Extinction rate of a population with infection and infection at distance 2

Each site of an infinite chain is empty (0) or holds a particle (1). Strings of adjacent sites change as follows, with * for any site, which stays as it is:
1 → 0 at rate 1
10 → 11 and 01 → 11 at rate 0.75 each
1*0 → 1*1 and 0*1 → 1*1 at rate 2 each
Bound the gap α above the empty state: the supremum of the rates at which the mean particle number decays exponentially from every finite start.

Bounds are rounded outwards (lower ones down, upper ones up).

Let [w] count the occurrences of a pattern w, with * for any site, and let a prime denote the expected rate of change. Empty sites can be eliminated, as in [10] = [1] − [11]. Then
[1]′ = 4.5[1] − 1.5[11] − 4[1*1]
[11]′ = 1.5[1] + 0.5[11] + 1.5[1*1] − 5.5[111] + 4[1**1] − 2[1*11] − 2[11*1]

Lower bounds. These equations need not close. It is enough to find a combination F, at least a multiple of the particle number, with F′ ≤ −γF in every finite configuration; then α ≥ γ.
- F = [1] has F′ = 4.5[1] − 1.5[11] − 4[1*1]. On the configurations 1, 11, 101, 111, 1001, 1011, 1101, 1111, −F′/F is −4.50, −3.75, −2.50, −2.17, −4.50, −2.67, −2.67, −1.38. In general −F′ + 4.5F = 1.5[11] + 4[101] + 4[111] ≥ 0, which does not show decay.
- F = 2[1] − [11] = [1] + [01] has F′ = 7.5[1] − 3.5[11] − 9.5[1*1] + 5.5[111] − 4[1**1] + 2[1*11] + 2[11*1]. On the configurations 1, 11, 101, 111, 1001, 1011, 1101, 1111, −F′/F is −3.75, −3.83, −1.38, −2.88, −2.75, −1.50, −1.50, −2.30. In general −F′ + 3.84F = 0.01[1] + 9.67[101] + 3.83[111] + 0.17[0010] + 4[1001] + 1.83[1011] + 2[1101] ≥ 0, which does not show decay.

Upper bounds. Ending the process once its particles span more than 3 sites only speeds the decay. The shapes 1, 11, 101, 111 then have the generator G = [[−6.5,1.5,4,0], [2,−11.5,0,5.5], [2,0,−9,1.5], [0,2,1,−12.5]]. The vector f = (22, 8, 10, 3) has −Gf = (91, 31.5, 41.5, 11.5) ≤ 4.15f, so α ≤ 4.15. Widths 2, 4, 6, 9, 12 with f optimized give 5.96, 3.80, 3.02, 2.51, 2.27 (the last in 4 s).

An F with F′ ≥ −γF likewise gives α ≤ γ. Linear programs over the patterns up to each length, verified in integers, give:
length | α ≥ | α ≤ | seconds
1 | fails (≈ −4.5) | 1.00 | 0.2
2 | fails (≈ −3.8) | 0.500 | 0.2
3 | fails (≈ −1.2) | 0.0987 | 0.2
4 | fails (≈ −0.72) | 0.0535 | 0.2
5 | fails (≈ −0.42) | 0.0196 | 0.4
6 | fails (≈ −0.28) | 0.00998 | 0.8
8 | fails (≈ −0.12) | 0.00225 | 12

So α ≤ 0.00225, and none of these lower bounds is positive.